Casimir inequalities for the spin-(1, ½, ½) Heisenberg distorted diamond chain

Each cell n ∈ ℤ has spins aₙ, bₙ and cₙ of lengths 1, ½ and ½ (ħ = 1), and

H = Σₙ [4 (aₙ·bₙ + cₙ·aₙ₊₁) + bₙ·cₙ + 2 (aₙ·cₙ + bₙ·aₙ₊₁)].

Bound the ground-state energy per cell, e, in exact rationals by adding angular momenta.

Bounds and percentage ranges are rounded outwards (lower ends down, upper ends up), but a fraction's decimal after ≈ is rounded to the nearest. The gap and percentages come from the printed bounds.

Averaged over n, let x = ⟨aₙ·bₙ + cₙ·aₙ₊₁⟩/2, y = ⟨bₙ·cₙ⟩ and z = ⟨aₙ·cₙ + bₙ·aₙ₊₁⟩/2, so that e = 8x + y + 4z. A block here is two groups of spins, with one coupling inside each and one between them. The pairs in a group of total length A add up to [A(A + 1) − Σs(s + 1)]/2, and groups of lengths A ≥ B have a scalar product in [−B(A + 1), AB]. A block's lowest level, averaged over its images under the lattice's symmetries, is a linear inequality on the means, and a linear program combines these.

Single bonds give x ≥ −1, y ≥ −3/4 and z ≥ −1, so e ≥ −8 − 3/4 − 4 = −51/4 = −12.75.

Blocks of three spins:
- With a₁ + c₁ of length ½ or 3/2, 3 b₁·(a₁ + c₁) + a₁·c₁ is at least −9/4 − 1 = −13/4 or −15/4 + 1/2 = −13/4, so 3x + 3y + z ≥ −13/4 (the last optimum had −25/4).
- b₁·(a₁ + a₂) ≥ −½×(2 + 1), so x + z ≥ −3/2 (was −2).
Then e = (10/3)x + (1/3)(3x + 3y + z) + (11/3)(x + z) ≥ −10/3 − 13/12 − 11/2 = −119/12 ≈ −9.9167. An optimal point is x = −1, y = 1/12, z = −1/2.

Blocks of four spins:
- With b₁ + c₁ of length 0 or 1, (a₁ + a₂)·(b₁ + c₁) + 3 b₁·c₁ is at least 0 − 9/4 = −9/4 or −3 + 3/4 = −9/4, so 2x + 3y + 2z ≥ −9/4 (was −11/4).
Then e = 4x + (1/3)(2x + 3y + 2z) + (10/3)(x + z) ≥ −4 − 3/4 − 5 = −39/4 = −9.75. An optimal point is x = −1, y = 1/4, z = −1/2. Such blocks of five or six gain nothing in x, y and z alone.

All two-group blocks of up to six among seven consecutive spins (ordered a₁, b₁, c₁, a₂, …), with 12 unknowns, stay at −39/4.

From above, take products of blocks in which two groups at full length are coupled to their least total spin. The projection theorem gives the moments, and a bond between blocks has their product. Periods of 1, 2 and 3 cells were searched.
- Single spins, repeated every cell: point a₁ up and b₁, c₁ down. Then x = −1/2, y = 1/4 and z = −1/2, so e ≤ −23/4 = −5.75.
- Pairs, repeated every cell: couple a₁ with b₁ to total spin ½, pointing up, so that ⟨a₁·b₁⟩ = −1, ⟨aᶻ₁⟩ = 2/3 and ⟨bᶻ₁⟩ = −1/6; point c₁ down. Then x = (−1 − 1/3)/2 = −2/3, y = 1/12 and z = (−1/3 − 1/9)/2 = −2/9, so e ≤ −221/36 ≈ −6.1389.
- Up to five spins, repeated every cell: couple c₁ + b₂ (spin 1) with a₂ to a singlet, so that, for example, ⟨c₁·a₂⟩ = −1. Then x = −1, y = 0 and z = 0, so e ≤ −8.

Numerically, weighted clusters of 10 spins certify e ≥ −8.718 (0.6 s for the best cluster tried), and a matrix-product state of bond dimension 32 certifies e ≤ −8.674 (0.8 s). The gap between the rational bounds −39/4 and −8 is 1.75, about 20% of |e| ≈ 8.674. By the numerical bounds, the rational lower bound's own error is 58 to 62% of that gap.

The matrix-product state has x = −0.908, y = 0.185 and z = −0.399 (uncertified). Its excess over −39/4 is the sum of each inequality's slack times its multiplier:

inequality | slack | multiplier | product
x ≥ −1 | 0.092 | 4 | 0.368
2x + 3y + 2z ≥ −9/4 | 0.191 | 1/3 | 0.064
x + z ≥ −3/2 | 0.193 | 10/3 | 0.643

These products, from the rounded means, add up to 1.075.

With coupling J on the z bonds, e = 8x + y + 2Jz. Other blocks then matter too:
- a₁·c₁ ≤ ½×1, so z ≤ 1/2.

J | optimal x, y, z | e ≥
0 to 1/6 | −1, −1/4, 1/2 | −33/4 + J
1/6 to 1/3 | −1, −1/12, 0 | −97/12
1/3 to 4 | −1, 1/4, −1/2 | −31/4 − J
4 to 16 | −1/2, 1/4, −1 | −15/4 − 2J